The spinless Salpeter equation for a particle of mass 5 in a potential that changes its power

In the continuum in three dimensions (ħ = c = 1), H = √(p² + 25) + V(r), with V = 4r²/(1 + r). Bound the lowest level E for ℓ = 0, 1 and 2. Gaps are relative to the kinetic energy, without the rest mass.

Bounds are rounded outwards (lower ones down, upper ones up). Gaps and other percentages come from the printed numbers.

Two local substitutes for the root give lower bounds. One is Herbst's inequality, which in the sector ℓ is |p| ≥ C/r with C = 2Γ(ℓ/2 + 1)²/Γ(ℓ/2 + ½)². It's applied after √(p² + 25) ≥ s|p| + 5√(1 − s²) for any s in [0, 1]. The other uses that the square root is operator monotone: for any φ(r), 25 + p² ≥ M = 25 + φ′ + (2ℓ + 2)φ/r − φ², so H ≥ V + √M if M ≥ 0. From above, the root lies below each tangent (25 + p² + μ²)/(2μ), which gives a Schrödinger operator, and Ritz's method can take it exactly in momentum space. All bounds are proved in interval arithmetic. Brackets show the gap to the best bound on the other side.

For ℓ = 0, where the kinetic energy is about 0.657 (uncertified):
- With C = 2/π and s = 0.35, V + 0.35C/r ≥ 0.9995, with its minimum at r ≈ 0.35, and the mass adds about 4.6837, so E ≥ 5.683 (110%).
- φ = 6r e^(−0.5r) gives M = 25 + 18e^(−0.5r) − 3r e^(−0.5r) − 36r²e^(−r) and E ≥ 6.357 (7.2%), tightest at r ≈ 0.49.
- φ = 8.326r e^(−0.5r) − 2.793r e^(−r) gives M = 25 + 24.978e^(−0.5r) − 4.163r e^(−0.5r) − 8.379e^(−r) + 2.793r e^(−r) − 69.322276r²e^(−r) + 46.509036r²e^(−1.5r) − 7.800849r²e^(−2r) and E ≥ 6.3990 (0.77%), tightest at r ≈ 0.46.
- The best φ solves a Klein–Gordon problem: a validated node count shows 25 + p² ≥ max(6.4009 − V, 0)², so E ≥ 6.4009 (0.48%).
- The nonrelativistic tangent μ = 5 adds 5 to the level of p²/10 + V, at most 1.46717, so E ≤ 6.4672 (10%).
- The tangent μ = 5.66 adds about 5.03848 to the level of p²/11.32 + V, at most 1.38838, so E ≤ 6.4269 (4.0%).
- The radial function e^(−2.9r) has ⟨V⟩ ≈ 0.79729 and ⟨p²⟩ = 8.41, so Jensen's inequality would put its kinetic term below 5.78014. Its momentum density, ∝ p²/(p² + 8.41)⁴, gives about 5.70874, so E ≤ 6.5061 (16%).
- Polynomials of 4, 6 and 8 terms times e^(−8r) give E ≤ 6.411173, 6.404051 and 6.404038 (1.3 s).
So 6.4009 ≤ E ≤ 6.404038, a gap of 0.48%. The last Ritz step gained 0.41% of that.

For ℓ = 1, where the kinetic energy is about 1.03 (uncertified):
- With C = π/2 and s = 0.49, V + 0.49C/r ≥ 2.178, with its minimum at r ≈ 0.57, and the mass adds about 4.359, so E ≥ 6.53 (66%).
- φ = 21r/(4 + r²) gives M = 25 + 105/(4 + r²) − 483r²/(4 + r²)² and E ≥ 7.158 (4.8%), tightest at r = 0.
- φ = 13.6r/(4 + r²) + 4.16r/(2 + r) gives M = 25 + 20.8/(2 + r) + 68/(4 + r²) − 4.16r/(2 + r)² − 17.3056r²/(2 + r)² − 113.152r²/((2 + r)(4 + r²)) − 212.16r²/(4 + r²)² and E ≥ 7.1984 (0.91%), tightest at r ≈ 0.28 and 0.78.
- The best φ gives E ≥ 7.2042 (0.35%).
- The nonrelativistic tangent μ = 5 adds 5 to the level of p²/10 + V, at most 2.33374, so E ≤ 7.3338 (13%).
- The tangent μ = 6 adds about 5.08333 to the level of p²/12 + V, at most 2.15513, so E ≤ 7.2385 (3.3%).
- The radial function r e^(−3.6r) has ⟨V⟩ ≈ 1.21294 and ⟨p²⟩ = 12.96, so Jensen's inequality would put its kinetic term below 6.16117. Its momentum density, ∝ p⁴/(p² + 12.96)⁶, gives about 6.08550, so E ≤ 7.2985 (9.2%).
- Polynomials of 4, 6 and 8 terms times r e^(−8r) give E ≤ 7.211414, 7.207788 and 7.207765 (1.3 s).
So 7.2042 ≤ E ≤ 7.207765, a gap of 0.35%. The last Ritz step gained 0.65% of that.

For ℓ = 2, where the kinetic energy is about 1.37 (uncertified):
- With C = 8/π and s = 0.57, V + 0.57C/r ≥ 3.22, with its minimum at r ≈ 0.74, and the mass adds about 4.108, so E ≥ 7.32 (46%).
- φ = 21.44r/(4 + r²) gives M = 25 + 150.08/(4 + r²) − 502.5536r²/(4 + r²)² and E ≥ 7.906 (2.8%), tightest at r ≈ 0 and 1.1.
- φ = 14r/(4 + r²) + 4.2r/(2 + r) gives M = 25 + 29.4/(2 + r) + 98/(4 + r²) − 4.2r/(2 + r)² − 17.64r²/(2 + r)² − 117.6r²/((2 + r)(4 + r²)) − 224r²/(4 + r²)² and E ≥ 7.925 (1.5%), tightest at r ≈ 0.86.
- The best φ gives E ≥ 7.9413 (0.27%).
- The nonrelativistic tangent μ = 5 adds 5 to the level of p²/10 + V, at most 3.14452, so E ≤ 8.1446 (15%).
- The tangent μ = 6.4 adds about 5.15313 to the level of p²/12.8 + V, at most 2.82764, so E ≤ 7.9808 (2.9%).
- The radial function r² e^(−4.1r) has ⟨V⟩ ≈ 1.63526 and ⟨p²⟩ = 16.81, so Jensen's inequality would put its kinetic term below 6.46607. Its momentum density, ∝ p⁶/(p² + 16.81)⁸, gives about 6.39010, so E ≤ 8.0254 (6.1%).
- Polynomials of 4, 6 and 8 terms times r² e^(−8r) give E ≤ 7.945897, 7.944966 and 7.944954 (1.4 s).
So 7.9413 ≤ E ≤ 7.944954, a gap of 0.27%. The last Ritz step gained 0.33% of that.

The step from ℓ = 0 to ℓ = 1 is therefore between 0.8001 and 0.8069.